Boundary terms in a cluster bound for the spinless t–V model on the chain of linked triangles at n = 7/9

Spinless fermions move on an infinite one-dimensional lattice with sites A, B and C in each cell. Each cell's bonds, with the far end's cell offset in brackets, are of three types:
  α (in triangles): A–B, B–C
  β (in triangles): A–C
  γ (links): C–A(1)
Coordination numbers are 3 for A and C, and 2 for B.

  H = Σ_bonds [−t T_ij + V n_i n_j],

with T_ij = c†_i c_j + h.c. and n_i = c†_i c_i. Here t = 1 and V = 2. There are n = 7/9 fermions per site, or 7/3 per cell, and e is the ground-state energy per site.

Take the cluster A0 B0 C0 A1 B1 C1 A2, with sites numbered 1 to 7 in that order. Sites are named by position, so B1 is site B of cell 1. Which equalities between the means of equivalent operators raise its lower bound on e most, starting from equal weights?

Bounds are rounded outwards (lower ones down, upper ones up). Gaps and percentages come from the printed numbers.

Averaging a ground state over the lattice's symmetries keeps its energy and gives equivalent terms equal means. The equivalent sites are A ~ C. So if a cluster operator h has the same total coefficient, for each type of term, as one cell of H − μ Σ n_i, then 3e − (7/3)μ = ⟨h⟩, which is at least the lowest level λ of h over all sectors of particle number. Each bound has its own best μ, and a cluster's means refer to a mixture of the lowest states of h with the right density. The cluster has the bonds α 12 23 45 56, β 13 46, γ 34 67. Equal weights give
  h = −0.5(T_12 + T_13 + T_23 + T_34 + T_45 + T_46 + T_56 + T_67) + (n_1 n_2 + n_1 n_3 + n_2 n_3 + n_3 n_4 + n_4 n_5 + n_4 n_6 + n_5 n_6 + n_6 n_7) − μ[0.4(n_1 + n_3 + n_4 + n_6 + n_7) + 0.5(n_2 + n_5)],
and e ≥ 0.7437 at μ ≈ 7.43. The largest sector has 35 states. Some of the means that should agree are (uncertified)
  T_12 −0.063, T_23 0.202, T_45 −0.010, T_56 0.183;
  n_1 n_2 0.921, n_2 n_3 0.356, n_4 n_5 0.713, n_5 n_6 0.353;
  T_13 0.390, T_46 0.524;
  n_1 n_3 0.309, n_4 n_6 0.159;
  T_34 0.616, T_67 0.280;
  n_3 n_4 0.141, n_6 n_7 0.340;
  n_1 0.937, n_3 0.372, n_4 0.730, n_6 0.372, n_7 0.968.

Upper bounds come from trial states. Uncorrelated sites, filled at random, have energy 392/243. A Hartree–Fock state in a tripled cell (densities that differ by up to 0.25 on equivalent sites) gives e ≤ 0.9979. Matrix-product states of bond dimension 16 and 40 give e ≤ 0.9851 and 0.9850. A gap is the distance from a lower bound to 0.9850, relative to the energy 392/243 − 0.9850 ≈ 0.6282 gained over the uncorrelated sites.

If operators F and G are equivalent in the lattice, a multiple of F − G may be added to h, and the best one forces ⟨F⟩ = ⟨G⟩. For the five types of operator whose means disagree most, among simple ones on up to three orbitals, imposing just the most violated relation gives
  n_7 − n_6, with mean 0.596: e ≥ 0.8774;
  n_5 n_7 − n_3 n_5, with mean 0.583: e ≥ 0.8794;
  n_1 n_2 − n_5 n_6, with mean 0.568: e ≥ 0.8148;
  n_1 n_2 n_5 − n_2 n_5 n_6, with mean 0.552: e ≥ 0.8153;
  n_1 n_5 − n_2 n_6, with mean 0.550: e ≥ 0.8144.
Each step below makes such trials and keeps the best, reoptimizing all coefficients. An arrow is a translation, and ~ another symmetry.
step | F | G | their sites | ⟨F⟩, ⟨G⟩ before | both after | lower bound | its rise as a share of the starting gap
1 | n_5 n_7 | n_3 n_5 | B1 A2 ~ C0 B1 | 0.948, 0.365 | 0.739 | 0.8794 | 56%
2 | n_1 n_2 n_3 | n_4 n_5 n_6 | A0 B0 C0 → A1 B1 C1 | 0.660, 0.089 | 0.310 | 0.9424 | 26%
3 | n_5 T_67 | n_5 T_34 | B1 C1 A2 ~ B1 C0 A1 | 0.647, 0.406 | 0.557 | 0.9509 | 3.5%
4 | n_2 T_36 | n_5 T_14 | B0 C0 C1 ~ B1 A0 A1 | −0.211, −0.464 | −0.288 | 0.9566 | 2.4%
5 | n_7 | n_1 | A2 → A0 | 0.773, 0.554 | 0.683 | 0.9600 | 1.4%
6 | n_3 T_12 | n_6 T_45 | C0 A0 B0 → C1 A1 B1 | 0.068, 0.0005 | 0.018 | 0.9609 | 0.4%
7 | n_6 T_35 | n_1 T_24 | C1 C0 B1 ~ A0 B0 A1 | −0.043, −0.094 | −0.059 | 0.9617 | 0.3%
8 | n_6 T_14 | n_1 T_36 | C1 A0 A1 ~ A0 C0 C1 | −0.205, −0.230 | −0.220 | 0.9625 | 0.3%
9 | n_3 T_57 | n_7 T_35 | C0 B1 A2 ~ A2 C0 B1 | −0.027, −0.046 | −0.039 | 0.9628 | 0.1%
10 | n_3 T_24 | n_6 T_57 | C0 B0 A1 → C1 B1 A2 | −0.060, −0.095 | −0.067 | 0.9634 | 0.2%
11 | n_3 T_26 | n_4 T_15 | C0 B0 C1 ~ A1 A0 B1 | 0.074, 0.064 | 0.069 | 0.9635 | 0.04%
12 | n_3 T_15 | n_4 T_26 | C0 A0 B1 ~ A1 B0 C1 | 0.078, 0.070 | 0.073 | 0.9636 | 0.04%

Steps 1, 2, 3, 4, 6, 7, 8, 9, 10, 11 and 12 bring in operators that h did not contain. Rounded to three decimals, the final certificate, at μ = 6.781, adds to h
  1.508(n_5 n_7 − n_3 n_5) + 0.621(n_1 n_2 n_3 − n_4 n_5 n_6) + 0.156(n_5 T_67 − n_5 T_34) + 0.29(n_2 T_36 − n_5 T_14) + 0.092(n_7 − n_1) + 0.065(n_3 T_12 − n_6 T_45) + 0.206(n_6 T_35 − n_1 T_24) + 0.129(n_6 T_14 − n_1 T_36) + 0.22(n_3 T_57 − n_7 T_35) + 0.163(n_3 T_24 − n_6 T_57) + 0.145(n_3 T_26 − n_4 T_15) + 0.072(n_3 T_15 − n_4 T_26).
With 0, 1, 2, … fermions the lowest levels are about 0.00, −4.18, −8.53, −10.81, −12.64, −12.931, −12.931, −12.34. The proved minimum gives e ≥ [−12.9315 + 6.781 × 7/3]/3 ≥ 0.9636.

Optimizing the weights of H's terms imposes 15 relations and gives 0.9636. Whole families add to that:
family | more relations | lower bound | share of that gap closed
+ n_k T_ij | 44 | 0.9638 | 0.9%
+ n_i n_j | 5 | 0.9638 | 0.9%
+ n_k n_i n_j | 14 | 0.9638 | 0.9%
+ T_ij | 5 | 0.9637 | 0.5%
+ the families on up to two orbitals together | 10 | 0.9638 | 0.9%
+ the families on up to three orbitals together | 68 | 0.9638 | 0.9%
The single families' largest mismatches at the optimized weights are n_3 T_67 0.364 against n_7 T_34 0.359; n_4 n_7 0.430 against n_3 n_6 0.426; n_4 n_5 n_7 0.425 against n_3 n_5 n_6 0.421; T_36 −0.309 against T_47 −0.312.
The last row took 0.1 s from a warm start, and the twelve chosen relations reach 99.9% of its gain over their starting point.

The gap 0.0212 of the best bound splits among the terms of H by the difference of their uncertified means:
term | coefficient per site | mean in the bound | in the best trial state | part of the gap
T_ij on α bonds | −2/3 | 0.0322 | 0.0434 | −0.007
n_i n_j on α bonds | 4/3 | 0.6633 | 0.6620 | −0.002
T_ij on β bonds | −1/3 | 0.5363 | 0.4914 | 0.015
n_i n_j on β bonds | 2/3 | 0.3561 | 0.3635 | 0.005
T_ij on γ bonds | −1/3 | 0.5724 | 0.5505 | 0.007
n_i n_j on γ bonds | 2/3 | 0.3498 | 0.3545 | 0.003

Result: 0.9638 ≤ e ≤ 0.9850, a gap of 3.4%. The lower bound comes from adding the family n_k T_ij, by a separate certificate that is not shown. The best mean-field energy found, 0.9979, is too high by 0.0129 to 0.0341.